Local-energy lower bounds in the ¹Pᵉ sector of charges −1, −1, +5 with masses 1, 1, 1

Particles 1, 2 and 3 have charges −1, −1, +5 and masses 1, 1, 1, and move in continuous space. The first two are identical, with spin ½. With ħ = 1,
H = p₁²/2 + p₂²/2 + p₃²/2 − 5/r₁ − 5/r₂ + 1/r₁₂,
where r₁ and r₂ are measured from particle 3 and p₃ = −p₁ − p₂.
The ¹Pᵉ sector has L = 1, even parity and symmetry in the positions of 1 and 2. It has no s orbitals, so its continuum starts at E∞ = −1.5625, the 2p energy of the pair (1, 3), whose reduced mass is 0.5. Bound the bottom E₁ of its spectrum from below without knowing any higher level, with gaps relative to the binding energy B = E∞ − E₁.

Bounds and the final range are rounded outwards (lower ends down, upper ends up). Gaps come from the printed numbers.

Barta's inequality. Every function of the sector with L_z = 1 is A times a function of r₁, r₂, r₁₂, with wⱼ = xⱼ + iyⱼ and A = w₁z₂ − z₁w₂. Exchange symmetry forces a node on r₁ = r₂. Take φ = N exp(−S) with N = A(r₂² − r₁²), which needn't be normalizable. Writing ψ = φf gives ⟨H⟩ = ∫ |φ|² Σᵢ|∇ᵢf|²/(2mᵢ) + ⟨Hφ/φ⟩, so E₁ is at least the infimum of the local energy Hφ/φ = V + Σᵢ(ΔᵢS − |∇ᵢS|² + 2∇ᵢS·∇ᵢN/N)/(2mᵢ), as the kinetic energy annihilates N. The poles of the potential V cancel if S's slope in each distance is exactly that pair's reduced mass times its attraction, divided by 1 plus the order of N's zero where that pair meets, here 0.5 × 5/2 and −0.5 × 1/3. That gives S₀ = 1.25r₁ + 1.25r₂ − (1/6)r₁₂ and, with θᵢ the angle at particle i,
Hφ/φ = −227/72 + (5/24) cos θ₁ + (5/24) cos θ₂ − 1.5625 cos θ₃ + (5 + 2.5 cos θ₃)/(r₁ + r₂),
whose last term is positive and vanishes far out. The rest is least on a straight line, since a stationary triangle would need all three cosines' coefficients to share a strict sign. With particle 1, 2 or 3 in the middle it is −679/144, −679/144 or −169/144, so E₁ ≥ −679/144. Dropping the repulsion and p₃² gives −325/72, which is better. From above, 142 Hylleraas terms give E₁ ≤ −2.105133, which sets the scale B ≈ 0.5426.

Cubic corrections. Take S = S₀ + P/(ℓ² + r₁² + r₂²) with ℓ = 10, where the cubic P leaves those slopes unchanged wherever two particles meet. Hφ/φ is concave in P, so the best P solves a convex problem. Its terms were dropped one at a time, always the one least missed on a sample of triangles. The table admits them in the reverse order, and gives the best bound so far:
term added | E₁ ≥ | gap/B
(r₁³ + r₂³) | −3.18 | 2.0
r₁₂² | −2.859 | 1.4
(r₁ + r₂)(r₁r₂ − r₁₂²) | −2.653 | 1.0
r₁₂³ | −2.449 | 0.63
[r₁r₂(r₁ + r₂ − r₁₂) + r₁₂(r₁² + r₂²)/2] | −2.375 | 0.50
(r₁² + r₂²) | −2.336 | 0.43
With all the terms, ℓ = 2 gives −2.514, ℓ = 5 gives −2.385 and ℓ = 30 gives −2.679.

Certificates. Clearing denominators turns Hφ/φ − E into a polynomial of degree 12, and its Bernstein coefficients are checked to be nonnegative on boxes of size and shape that cover all triangles, however large. With P's coefficients rounded, which can cost a little,
P = −1.2(r₁³ + r₂³) proves E₁ ≥ −3.18;
P = 2.6r₁₂² − 1.1(r₁³ + r₂³) proves E₁ ≥ −2.883;
P = 3.59r₁₂² − 1.04(r₁³ + r₂³) − 0.384r₁₂³ − 0.541(r₁ + r₂)(r₁r₂ − r₁₂²) + 0.316[r₁r₂(r₁ + r₂ − r₁₂) + r₁₂(r₁² + r₂²)/2] proves E₁ ≥ −2.377. On a few triangles, the local energy of S₀ compares as follows with that for the last P, whose three parts use the unrounded slopes:
r₁, r₂, r₁₂ | Hφ/φ for S₀ | S's three slopes | V | terms linear in S | quadratic term | Hφ/φ
3, 6, 3 | −3.88 | 1.02, 0.584, 0.122 | −2.167 | 2.234 | −1.941 | −1.874
3, 6, 6 | −2.68 | 1.06, 0.613, 0.257 | −2.33 | 2.02 | −1.93 | −2.24
3, 6, 9 | −0.90 | 1.15, 0.693, 0.250 | −2.39 | 1.68 | −1.53 | −2.24
3, 15, 12 | −4.30 | 1.17, 0.0404, 0.362 | −1.917 | 1.794 | −1.137 | −1.260
6, 9, 12 | −2.14 | 0.875, 0.396, 0.370 | −1.31 | 0.51 | −1.32 | −2.12
9, 12, 15 | −2.62 | 0.720, 0.302, 0.420 | −0.90556 | 0.24203 | −1.06996 | −1.73349

What holds the cubic bound down at ℓ = 10. The dual optimum (uncertified) is a distribution over the triangles where Hφ/φ is least, here with r₁ ≤ r₂. Each row merges nearby triangles and shows the heaviest:
weight | r₁, r₂, r₁₂
41% | 1.18, 3.40, 2.22 (flat)
24% | 4.8, 14.9, 18.5
20% | 3.83, 3.88, 5.92
15% | infinitely large, as ≈ 0 : 1.00 : 1.00 (flat)
< 1% | all others

Higher degrees. Take S = S₀ + P/(ℓ² + r₁² + r₂²)ⁿ, with P of degree 2n + 1 and ℓ from a coarse scan:
n | coefficients | ℓ | E₁ ≥ | gap/B | seconds
1 | 6 | 10 | −2.336 | 0.43 | 0.7
2 | 23 | 10 | −2.1157 | 0.019 | 5
3 | 55 | 8 | −2.10633 | 0.0022 | 20
4 | 106 | 5 | −2.105344 | 3.9e-4 | 70
So −2.105344 ≤ E₁ ≤ −2.105133. The binding energy lies between 0.542633 and 0.542844.